Testing ten moments of five fermion modes

The c are fermion operators, and n = c†c. Does any state have these means?
  (a) ⟨n₁n₂⟩ = 0.22, ⟨n₁n₃⟩ = 0.52, ⟨n₁n₄⟩ = 0.04, ⟨n₂n₅⟩ = 0.12, ⟨n₁c†₂c₃⟩ = −0.06, ⟨n₁c†₂c₄⟩ = 0.06, ⟨n₁c†₃c₄⟩ = −0.06, ⟨n₂c†₁c₅⟩ = 0.02, ⟨c†₁c†₃c₅c₂⟩ = 0.04, ⟨c†₁c†₄c₅c₂⟩ = −0.02
  (b) ⟨n₁n₂⟩ = 0.18, ⟨n₁n₃⟩ = 0.08, ⟨n₁n₄⟩ = 0.54, ⟨n₂n₅⟩ = 0.1, ⟨n₁c†₂c₃⟩ = −0.04, ⟨n₁c†₂c₄⟩ = 0.24, ⟨n₁c†₃c₄⟩ = 0.04, ⟨n₂c†₁c₅⟩ = 0.12, ⟨c†₁c†₃c₅c₂⟩ = 0.04, ⟨c†₁c†₄c₅c₂⟩ = 0.02
  (c) ⟨n₁n₂⟩ = 0.22, ⟨n₁n₃⟩ = 0.48, ⟨n₁n₄⟩ = 0.36, ⟨n₂n₅⟩ = 0.04, ⟨n₁c†₂c₃⟩ = −0.16, ⟨n₁c†₂c₄⟩ = 0.16, ⟨n₁c†₃c₄⟩ = −0.06, ⟨n₂c†₁c₅⟩ = 0.08, ⟨c†₁c†₃c₅c₂⟩ = 0, ⟨c†₁c†₄c₅c₂⟩ = 0.02
  (d) ⟨n₁n₂⟩ = 0.8, ⟨n₁n₃⟩ = 0.4, ⟨n₁n₄⟩ = 0.68, ⟨n₂n₅⟩ = 0.06, ⟨n₁c†₂c₃⟩ = 0.06, ⟨n₁c†₂c₄⟩ = −0.18, ⟨n₁c†₃c₄⟩ = 0.32, ⟨n₂c†₁c₅⟩ = −0.16, ⟨c†₁c†₃c₅c₂⟩ = 0.1, ⟨c†₁c†₄c₅c₂⟩ = −0.08

(a) For A = x₁·c₂c₁ + x₂·c₃c₁ + x₃·c₄c₁ + x₄·c₅c₂ with real x, every state has ⟨A†A⟩ = xᵀMx ≥ 0 (the D condition). Here Mᵢⱼ is the real part of ⟨Oᵢ†Oⱼ⟩, for the operators O in A. The given means are real, so the adjoint of each operator has the same mean:
  M₁₁ = ⟨n₁n₂⟩; M₁₂ = ⟨n₁c†₂c₃⟩; M₁₃ = ⟨n₁c†₂c₄⟩; M₁₄ = −⟨n₂c†₁c₅⟩
  M₂₂ = ⟨n₁n₃⟩; M₂₃ = ⟨n₁c†₃c₄⟩; M₂₄ = ⟨c†₁c†₃c₅c₂⟩
  M₃₃ = ⟨n₁n₄⟩; M₃₄ = ⟨c†₁c†₄c₅c₂⟩
  M₄₄ = ⟨n₂n₅⟩
With the given numbers, M = [[0.22, −0.06, 0.06, −0.02], [−0.06, 0.52, −0.06, 0.04], [0.06, −0.06, 0.04, −0.02], [−0.02, 0.04, −0.02, 0.12]]. No principal 2 × 2 minor is negative. Completing squares,
  50xᵀMx = (1/2)(3x₁ − 3x₂ + 2x₃ − x₄)² + (1/22)(x₁ + x₂ + 11x₄)² + (4/649)(4x₁ + 59x₂)² + (375/59)x₁².

No square has a negative coefficient, which proves nothing by itself. But the means are those of 3|11100⟩ − |11010⟩ − |11001⟩ − |10110⟩ + 4|10101⟩ − |01110⟩ + |01101⟩ + 2|01011⟩ + 4|00111⟩ (created in the order of the modes), of squared norm 50.

(b) With the given numbers, M = [[0.18, −0.04, 0.24, −0.12], [−0.04, 0.08, 0.04, 0.04], [0.24, 0.04, 0.54, 0.02], [−0.12, 0.04, 0.02, 0.1]]. Completing squares,
  50xᵀMx = (−x₁ + 2x₂ + x₃ + x₄)² + (13/2)(x₁ + 2x₃)² + (1/6)(3x₁ − 10x₄)² − (38/3)x₄².

The squared forms are independent, so a negative coefficient makes xᵀMx negative for some x, and no state has these means. For example, A = 2c₂c₁ − c₄c₁ + c₅c₂ demands 4⟨n₁n₂⟩ + ⟨n₁n₄⟩ + ⟨n₂n₅⟩ − 4⟨n₁c†₂c₄⟩ − 4⟨n₂c†₁c₅⟩ − 2⟨c†₁c†₄c₅c₂⟩ ≥ 0, but 4·0.18 + 0.54 + 0.1 − 4·0.24 − 4·0.12 − 2·0.02 = −0.12.

(c) With the given numbers, M = [[0.22, −0.16, 0.16, −0.08], [−0.16, 0.48, −0.06, 0], [0.16, −0.06, 0.36, 0.02], [−0.08, 0, 0.02, 0.04]]. Completing squares,
  50xᵀMx = (1/2)(−4x₁ + x₃ + 2x₄)² + (1/3)(3x₁ − 8x₂ + 10x₃)² + (1/24)(8x₂ + 71x₃)² − (1807/8)x₃².

No state has these means: A = 2c₂c₁ + c₃c₁ − c₄c₁ + 3c₅c₂ demands 4⟨n₁n₂⟩ + ⟨n₁n₃⟩ + ⟨n₁n₄⟩ + 9⟨n₂n₅⟩ + 4⟨n₁c†₂c₃⟩ − 4⟨n₁c†₂c₄⟩ − 2⟨n₁c†₃c₄⟩ − 12⟨n₂c†₁c₅⟩ + 6⟨c†₁c†₃c₅c₂⟩ − 6⟨c†₁c†₄c₅c₂⟩ ≥ 0, but 4·0.22 + 0.48 + 0.36 + 9·0.04 + 4·(−0.16) − 4·0.16 − 2·(−0.06) − 12·0.08 − 6·0.02 = −0.16.

(d) With the given numbers, M = [[0.8, 0.06, −0.18, 0.16], [0.06, 0.4, 0.32, 0.1], [−0.18, 0.32, 0.68, −0.08], [0.16, 0.1, −0.08, 0.06]]. Completing squares,
  50xᵀMx = (1/3)(8x₁ + 5x₂ − 4x₃ + 3x₄)² + (1/105)(−31x₁ + 35x₂ + 68x₃)² + (1/11655)(333x₁ + 761x₃)² − (21665/333)x₃².

No state has these means: A = c₃c₁ − c₄c₁ − 2c₅c₂ demands ⟨n₁n₃⟩ + ⟨n₁n₄⟩ + 4⟨n₂n₅⟩ − 2⟨n₁c†₃c₄⟩ − 4⟨c†₁c†₃c₅c₂⟩ + 4⟨c†₁c†₄c₅c₂⟩ ≥ 0, but 0.4 + 0.68 + 4·0.06 − 2·0.32 − 4·0.1 + 4·(−0.08) = −0.04.